Ground state of a quantum tree with four Dirichlet ends

The wires are CE, GH, GI, IJ, LM, DO, LO of length 1; BD, CF, JK, IO of length 2; AB, BC, DG, JL, MN, MO of length 3. On each, the Hamiltonian is −d²/dx². At an end marked O, ψ = 0. At the vertices A to N, ψ is continuous and its outgoing slopes add up to zero. Bound the lowest level λ₁.

Bounds are rounded outwards (lower ones down, upper ones up), and the tabulated energies are rounded up. Gaps come from the printed bounds.

The total length is 33, and cutting AB, BC, BD, CE, CF, GH, JK or MN would isolate a part from O, so rearrangement onto an interval with one free end gives λ₁ ≥ π²/4356 ≥ 0.00226.

The torsion function w solves −w″ = 1. Its vertex values, named after the vertices, obey Σ(own − neighbour's)/ℓ = Σℓ/2, summed over a vertex's wires, of lengths ℓ:

2A − 2B = 9
−2A + 7B − 2C − 3D = 24
−2B + 11C − 6E − 3F = 18
−3B + 11D − 2G = 18
−2C + 2E = 1
−C + F = 2
−2D + 14G − 6H − 6I = 15
−2G + 2H = 1
−2G + 5I − 2J = 4
−6I + 11J − 3K − 2L = 18
−J + K = 2
−2J + 14L − 6M = 15
−6L + 10M − 2N = 21
−2M + 2N = 9

So (A, B, C, D, E, F, G, H, I, J, K, L, M, N) = (8277, 7296, 10239, 2936, 10348, 10675, 3242, 3351, 2690, 3047, 3483, 1502, 1944, 2925)/218.

wire | ℓ | w, with x from the first end | maximum | ∫w | ∫w²
AB | 3 | 8277/218 − x²/2 | 37.97 at A | 109.4 | 3995.1
BC | 3 | 3648/109 + 6x − x²/2 | 46.97 at C | 122.9 | 5081.0
BD | 2 | 3648/109 − 9x − x²/2 | 33.47 at B | 47.6 | 1199.7
CE | 1 | 10239/218 + x − x²/2 | 47.47 at E | 47.3 | 2237.4
CF | 2 | 10239/218 + 2x − x²/2 | 48.97 at F | 96.6 | 4666.7
DG | 3 | 1468/109 + 429x/218 − x²/2 | 15.40 at x = 429/218 | 44.8 | 668.6
GH | 1 | 1621/109 + x − x²/2 | 15.37 at H | 15.2 | 231.2
GI | 1 | 1621/109 − 443x/218 − x²/2 | 14.87 at G | 13.7 | 187.9
IJ | 1 | 1345/109 + 233x/109 − x²/2 | 13.98 at J | 13.2 | 175.6
JK | 2 | 3047/218 + 2x − x²/2 | 15.98 at K | 30.6 | 469.5
JL | 3 | 3047/218 − 94x/109 − x²/2 | 13.98 at J | 33.6 | 388.1
LM | 1 | 751/109 + 551x/218 − x²/2 | 8.917 at M | 8.0 | 64.1
MN | 3 | 972/109 + 3x − x²/2 | 13.42 at N | 35.8 | 431.5
DO | 1 | 1468/109 − 2827x/218 − x²/2 | 13.47 at D | 6.8 | 61.6
IO | 2 | 1345/109 − 1127x/218 − x²/2 | 12.34 at I | 13.0 | 110.0
LO | 1 | 751/109 − 1393x/218 − x²/2 | 6.890 at L | 3.5 | 16.4
MO | 3 | 972/109 − 321x/218 − x²/2 | 8.917 at M | 15.6 | 101.6

For a positive function, the least value of −w″/w is a lower bound (Barta), so λ₁ ≥ 1/max w ≥ 0.02042. As a trial state, w gives λ₁ ≤ ∫w/∫w² ≈ 657.6/20086, at most 0.03274.

Grounding one more vertex (ψ = 0 there) gives a lowest level of at most λ₂. The new torsion function peaks at 30.49 for A, 31/2 for B, 15.11 for C, 71/2 for D, 18.24 for E, 20.21 for F, 181/4 for G, 46.66 for H, 93/2 for I, 1609/34 for J, 48.17 for K, 1847/38 for L, 48.75 for M and 48.88 for N. With C grounded it has A = 19251/1274, B = 6759/637, D = 4258/637, E = 1/2, F = 2, G = 15095/1274, H = 7866/637, I = 6733/637, J = 8011/637, K = 9285/637, L = 4201/637, M = 11079/1274, N = 8406/637 and peaks at A, so Barta gives λ₂ ≥ 0.0661.

The energy of w is 657.6/20086 ≈ 0.03274, and its variance is 33/20086 − 0.03274² ≈ 0.000571. Temple's bound is 0.03274 − 0.000571/(0.0661 − 0.03274), so λ₁ ≥ 0.01562, no better than Barta's 0.02042. Each further step solves −v″ = w and replaces w by v. The table gives its energy and variance, and Temple's bound both with λ₂ ≥ 0.0661 and with λ₂ ≥ 0.0985, which an exact count of levels proves.

step | upper | variance | lower, with 0.0661 | with 0.0985 | smaller gap/upper | time so far
1 | 0.03274 | 0.000571 | 0.01562 | 0.02405 | 27% | <1 ms
2 | 0.02717 | 3.34×10⁻⁵ | 0.02631 | 0.02670 | 1.7% | 3 ms
3 | 0.02673926 | 2.46×10⁻⁶ | 0.026676 | 0.026704 | 0.13% | 6 ms
4 | 0.02670755 | 1.8×10⁻⁷ | 0.0267029 | 0.0267050 | 0.0095% | 10 ms